Temple's inequality by Wick ordering in two dimensions

(a) A particle in two dimensions has H = −∇² + V with V = 2x⁴ + x²y²/10 + y⁴/10 + x²y/5 + x² + 4y² (ħ²/2m = 1). E₀ is its lowest energy. Enclose E₀ from the mean and variance of H in a Gaussian.
(b) As in (a), with V = 2x⁴ + x²y²/10 + y⁴ + x²y/5 + x² + 4y².
(c) As in (a), with V = 2x⁴ + x²y²/10 + 2y⁴ + x²y/5 + x² + 4y².

Bounds are rounded outwards (lower ones down, upper ones up), and energy variances are rounded up. Gaps and percentages come from the rounded numbers as printed.

(a) The ground state is unchanged by every reversal of coordinates that keeps V; let E₁ be the next such level. With V₀ = x² + 4y²,
  V − V₀ = 2(x² + y²/40 + y/20 − 1/12)² + (79/800)(y² − 2y/79 − 130/79)² + x²/3 + (389/1185)(y + 5/389)² − 985/3501
V₀'s first such excited state is the one that grows as x² times its Gaussian, at 1 + 2 + 2 + 2 = 7, so E₁ ≥ 7 − 985/3501 > 67/10 = ρ. If E₁ ≥ ρ, then (H − E₀)(H − ρ) ≥ 0, so a state of mean energy η < ρ and variance σ² gives Temple's bounds η − σ²/(ρ − η) ≤ E₀ ≤ η.

If a Gaussian φ² gives x the variance α, the Wick powers :x²: = x² − α, :x³: = x³ − 3αx and :x⁴: = x⁴ − 6αx² + 3α² are orthogonal, with ⟨(:xⁿ:)²⟩ = n!αⁿ. Mixed powers are their products. In them, the constant term of Hφ/φ is η and the rest gives σ².

Take φ = e^(−x² − y²), with variances (1/4, 1/4). Then
  Hφ/φ = 2x⁴ + x²y²/10 + y⁴/10 + x²y/5 − 3x² + 4
    = 2:x⁴: + (1/10):x²y²: + (1/10):y⁴: + (1/5):x²y: + (1/40):x²: + (7/40):y²: + (1/20):y: + 73/20
  σ² = 2²(3/32) + (1/10)²(1/64) + (1/10)²(3/32) + (1/5)²(1/32) + (1/40)²(1/8) + (7/40)²(1/8) + (1/20)²(1/4) ≤ 0.382
with 98% of that from :x⁴:. So η = 73/20 and E₀ ≥ 73/20 − 0.382/(67/10 − 73/20) = 21501/6100 > 3.524.

So 3.524 ≤ E₀ ≤ 3.650, a gap of 3.5% of the zero-point energy. Numerically (uncertified) E₀ ≈ 3.6319. On the same scale the lower bound misses it by 3.0%, and the upper by 0.50%.

(b) With V₀ = 9x²/4 + 25y²/4,
  V − V₀ = 2(x² + y²/40 + y/20 − 5/16)² + (799/800)(y² − 2y/799 − 1975/1598)² + (783/3196)(y + 10/87)² − 50/29
V₀'s first such excited state is the one that grows as y times its Gaussian, at 3/2 + 5/2 + 5 = 9, so E₁ ≥ 9 − 50/29 > 36/5 = ρ.

Take φ = e^(−x² − y²), with variances (1/4, 1/4). Then
  Hφ/φ = 2x⁴ + x²y²/10 + y⁴ + x²y/5 − 3x² + 4
    = 2:x⁴: + (1/10):x²y²: + :y⁴: + (1/5):x²y: + (1/40):x²: + (61/40):y²: + (1/20):y: + 611/160
  σ² = 2²(3/32) + (1/10)²(1/64) + (3/32) + (1/5)²(1/32) + (1/40)²(1/8) + (61/40)²(1/8) + (1/20)²(1/4) ≤ 0.762
with 49% of that from :x⁴:. So η = 611/160 and E₀ ≥ 611/160 − 0.762/(36/5 − 611/160) > 3.593.

Take φ = e^(−x² − 9y²/8), with variances (1/4, 2/9). Then
  Hφ/φ = 2x⁴ + x²y²/10 + y⁴ + x²y/5 − 3x² − 17y²/16 + 17/4
    = 2:x⁴: + (1/10):x²y²: + :y⁴: + (1/5):x²y: + (1/45):x²: + (71/240):y²: + (1/20):y: + 512/135
  σ² = 2²(3/32) + (1/10)²(1/81) + (128/2187) + (1/5)²(1/36) + (1/45)²(1/8) + (71/240)²(8/81) + (1/20)²(2/9) ≤ 0.445
with 84% of that from :x⁴:. So η = 512/135 and E₀ ≥ 512/135 − 0.445/(36/5 − 512/135) > 3.661.

So 3.661 ≤ E₀ ≤ 3.793, a gap of 3.5% of the zero-point energy. Numerically (uncertified) E₀ ≈ 3.7718. On the same scale the lower bounds 3.593 and 3.661 miss it by 4.7% and 2.9%, and the upper bounds 3.819 and 3.793 by 1.3% and 0.56%.

(c) With V₀ = 4x² + 25y²/4,
  V − V₀ = 2(x² − y²/40 − 4/5)² + (1599/800)(y² − 932/1599)² + (1/5)(xy + x/2)² + 3x²/20 − 6265/3198
V₀'s first such excited state is the one that grows as y times its Gaussian, at 2 + 5/2 + 5 = 19/2, so E₁ ≥ 19/2 − 6265/3198 > 15/2 = ρ.

Take φ = e^(−x² − 3y²/2), with variances (1/4, 1/6). Then
  Hφ/φ = 2x⁴ + x²y²/10 + 2y⁴ + x²y/5 − 3x² − 5y² + 5
    = 2:x⁴: + (1/10):x²y²: + 2:y⁴: + (1/5):x²y: + (1/60):x²: − (119/40):y²: + (1/20):y: + 317/80
  σ² = 2²(3/32) + (1/10)²(1/144) + 2²(1/54) + (1/5)²(1/48) + (1/60)²(1/8) + (119/40)²(1/18) + (1/20)²(1/6) ≤ 0.943
with 52% of that from :y²:. So η = 317/80 and E₀ ≥ 317/80 − 0.943/(15/2 − 317/80) > 3.695.

Take φ = e^(−x² − 5y²/4), with variances (1/4, 1/5). Then
  Hφ/φ = 2x⁴ + x²y²/10 + 2y⁴ + x²y/5 − 3x² − 9y²/4 + 9/2
    = 2:x⁴: + (1/10):x²y²: + 2:y⁴: + (1/5):x²y: + (1/50):x²: + (7/40):y²: + (1/20):y: + 98/25
  σ² = 2²(3/32) + (1/10)²(1/100) + 2²(24/625) + (1/5)²(1/40) + (1/50)²(1/8) + (7/40)²(2/25) + (1/20)²(1/5) ≤ 0.533
with 70% of that from :x⁴:. So η = 98/25 and E₀ ≥ 98/25 − 0.533/(15/2 − 98/25) = 67503/17900 > 3.771.

So 3.771 ≤ E₀ ≤ 3.920, a gap of 3.8% of the zero-point energy. Numerically (uncertified) E₀ ≈ 3.8963. On the same scale the lower bounds 3.695 and 3.771 miss it by 5.2% and 3.2%, and the upper bounds 3.963 and 3.920 by 1.7% and 0.61%.